An acceptor in a cubic valence band under uniaxial strain

The Luttinger parameters are γ₁ = 1, γ₂ = 0.3 and γ₃ = 0.4. With spin-3/2 matrices J, in effective atomic units, H = 0.875p² − 0.3Σ_a p_a²J_a² − 0.4Σ_(a<b) p_ap_b(J_aJ_b + J_bJ_a) + 0.25J_z² − 1/r. Enclose E, the lowest level with F_z = L_z + J_z ≡ 1/2 mod 4 and even parity, in the 3D continuum.

Bounds, including intermediate ones, are rounded outwards (lower ones down, upper ones up), and each ε up to which W ≥ 0 is proved is rounded down. Gaps and percentages come from the printed numbers.

The bands' inverse masses are 0.4 and 1.6 along [001], and 0.2 and 1.8 along [111]. At p = 0 the states J_z = 3/2, 1/2, −1/2, −3/2 have energies 0.5625, 0.0625, 0.0625 and 0.5625, so the lowest edge is E₀ = 0.0625. The kinetic energy is ½p·Gp for a 12×12 matrix G, whose symmetric choice has eigenvalues −0.4485 (×4), 1.249 (×4), 1.6 (×2) and 2.8 (×2). The momenta commute, so 0.37iε_abc J_c + 0.13iε_abc J_c³ can be added to G_ab for free, which makes them 0.1957 (×4), 0.2080 (×4), 0.80125 (×2) and 4.39125 (×2).

The kinetic energy is at least 0.0975p², and the sector's lowest Coulomb level has n = 1, so E ≥ −1/(2·0.195·1²) + 0.0625 ≥ −2.5017. From above, the trial function e^(−λr) with nℓ, m, spin = 1s, 0, 1/2 has ⟨H⟩ = 0.5λ² − λ + 0.0625, and λ = 1 gives E ≤ −0.4375.

To prove E ≥ ε, show that H − ε has no negative eigenvalue. For a share t of the kinetic energy, write H − ε = [t(p² + λ²)/2 − 1/r] + W. The bracket is diagonal in the Sturmians, which are Coulomb functions with the common exponent λ and ⟨1/r⟩ = 1. Its entries are tλn − 1, with n = radial nodes + ℓ + 1, so only the first few are negative. W is a sum of squares ‖Xψ‖². Projecting each Xψ on a few Sturmians can only lower it, and leaves a finite matrix (Bazley–Fox).

Take t = 0.19, λ = 3.7 and ε = −1.2381, so that W = ½p·(G − 0.19)p + diag(0.50005, 0.00005, 0.00005, 0.50005). Drop the last term, which is positive. Let c₁ to c₈ be ψ's coefficients on (nℓ, m, spin) = (1s, 0, 1/2), (2s, 0, 1/2), (3s, 0, 1/2), (3d, 2, −3/2), (3d, 1, −1/2), (3d, 0, 1/2), (3d, −1, 3/2), (3d, −2, −3/2). The bracket is nonnegative on all others, and on these it gives
  −0.297c₁² + 0.406c₂² + 1.109c₃² + 1.109c₄² + 1.109c₅² + 1.109c₆² + 1.109c₇² + 1.109c₈².
Projected on n ≤ 2, the term in p·(G − t)p adds
  1.124(c₁ − (√3/3)c₃ + 0.9979c₄ − (20√6/81)c₆ + 1.140c₇ − (20√3/243)c₈)²
  + 2.773(c₄ − 0.8075c₅ + 0.5749c₆ − 0.4613c₇ + 0.05766c₈)²
  + 0.1542(c₅ − 1.865c₆ + 0.5754c₇ + 0.8372c₈)²
  + 0.1897(c₆ − 0.1042c₇ − 0.4157c₈)²
  + 0.03542(c₇ − 0.1808c₈)²
  + 0.04099(c₈)².
The sum has the diagonal 0.827, 0.406, 1.48, 5.00, 3.07, 3.16, 3.25, 1.32. Eliminating c₈ down to c₁ gives the pivots 1.32, 3.22, 2.24, 2.25, 3.13, 1.22, 0.406, 0.0073. With no negative pivots, E ≥ −1.2381.

Now every square is projected on n ≤ N + 1 and ℓ ≤ max ℓ + 1. The upper bound is Rayleigh–Ritz's on n ≤ N, with its own λ, and both are checked in interval arithmetic.
N | max ℓ | functions | λ | t | lower | upper | gap/binding | seconds, given λ
1 | 0 | 1 | 3.5 | 0.194 | −1.28 | −0.43 | 0.92 | 0.1
2 | 1 | 2 | 3.5 | 0.18 | −1.13 | −0.43 | 0.76 | 0.1
3 | 2 | 8 | 3.5 | 0.16 | −0.939 | −0.805 | 0.15 | 0.1
5 | 4 | 29 | 3.5 | 0.15 | −0.885 | −0.846 | 0.042 | 0.2
7 | 5 | 59 | 4 | 0.11 | −0.872 | −0.8538 | 0.020 | 0.2
10 | 6 | 156 | 5 | 0.074 | −0.8638 | −0.8589 | 0.0053 | 0.3
14 | 7 | 268 | 6 | 0.051 | −0.8613 | −0.85967 | 0.0018 | 0.6
20 | 8 | 640 | 6 | 0.051 | −0.86033 | −0.85990 | 4.7e-4 | 2
λ and t are only roughly tuned in each row, so a row can do worse than an earlier bound. The binding energy obeys 0.92240 ≤ E₀ − E ≤ 0.92283, and relative gaps use its lower end. The earlier lower bounds fall short of the best upper one by 178% (G's least eigenvalue) and 41% (the worked projection).

Keeping only the lowest angular momenta, at N = 14 and the same λ, with t searched afresh:
max ℓ | its weight in ψ at N = 20 (uncertified) | lower | upper
0 | 0.8019 | −1.30 | −0.43
2 | 0.1938 | −0.881 | −0.845
4 | 0.0036 | −0.8634 | −0.8560

At N = 14 and λ = 6, a small t leaves more Sturmians with tλn < 1, and a large t makes W ≥ 0 fail sooner:
t | 1/(tλ) | W ≥ 0 is proved up to ε = | lower
0.005 | 33.3 | −0.0275 | none found
0.01 | 16.7 | −0.1175 | none found
0.03 | 5.56 | −0.4775 | −0.8626
0.051 | 3.27 | −0.8555 | −0.8613
0.1 | 1.67 | −1.7375 | −1.738

The best Ritz function's moments (uncertified), with the first trial's in brackets, are ⟨1/r⟩ ≈ 2.01 (1.00), ⟨r⟩ ≈ 0.812 (1.50), ⟨p²⟩ ≈ 6.04 (1.00), ⟨J_z⟩ ≈ 0.446 (0.500) and ⟨J_z²⟩ ≈ 0.573 (0.250).

Other levels, bounded the same way:
sector | level | lower | upper | level − E ≥ | ≤
F_z ≡ 3/2 mod 4, even | 1 | −0.5863 | −0.5845 | 0.2736 | 0.2759
F_z ≡ 3/2 mod 4, odd | 1 | −0.19109 | −0.19103 | 0.66881 | 0.66930
F_z ≡ 1/2 mod 4, odd | 1 | −0.20891 | −0.20884 | 0.65099 | 0.65149

Varying the coefficient of J_z²:
coefficient of J_z² | E₀ | binding at least | at most
0 | 0 | 1.0167 | 1.0179
0.125 | 0.03125 | 0.9658 | 0.9670
0.25 | 0.0625 | 0.92240 | 0.92283
0.5 | 0.125 | 0.8524 | 0.8535
1 | 0.25 | 0.76087 | 0.76188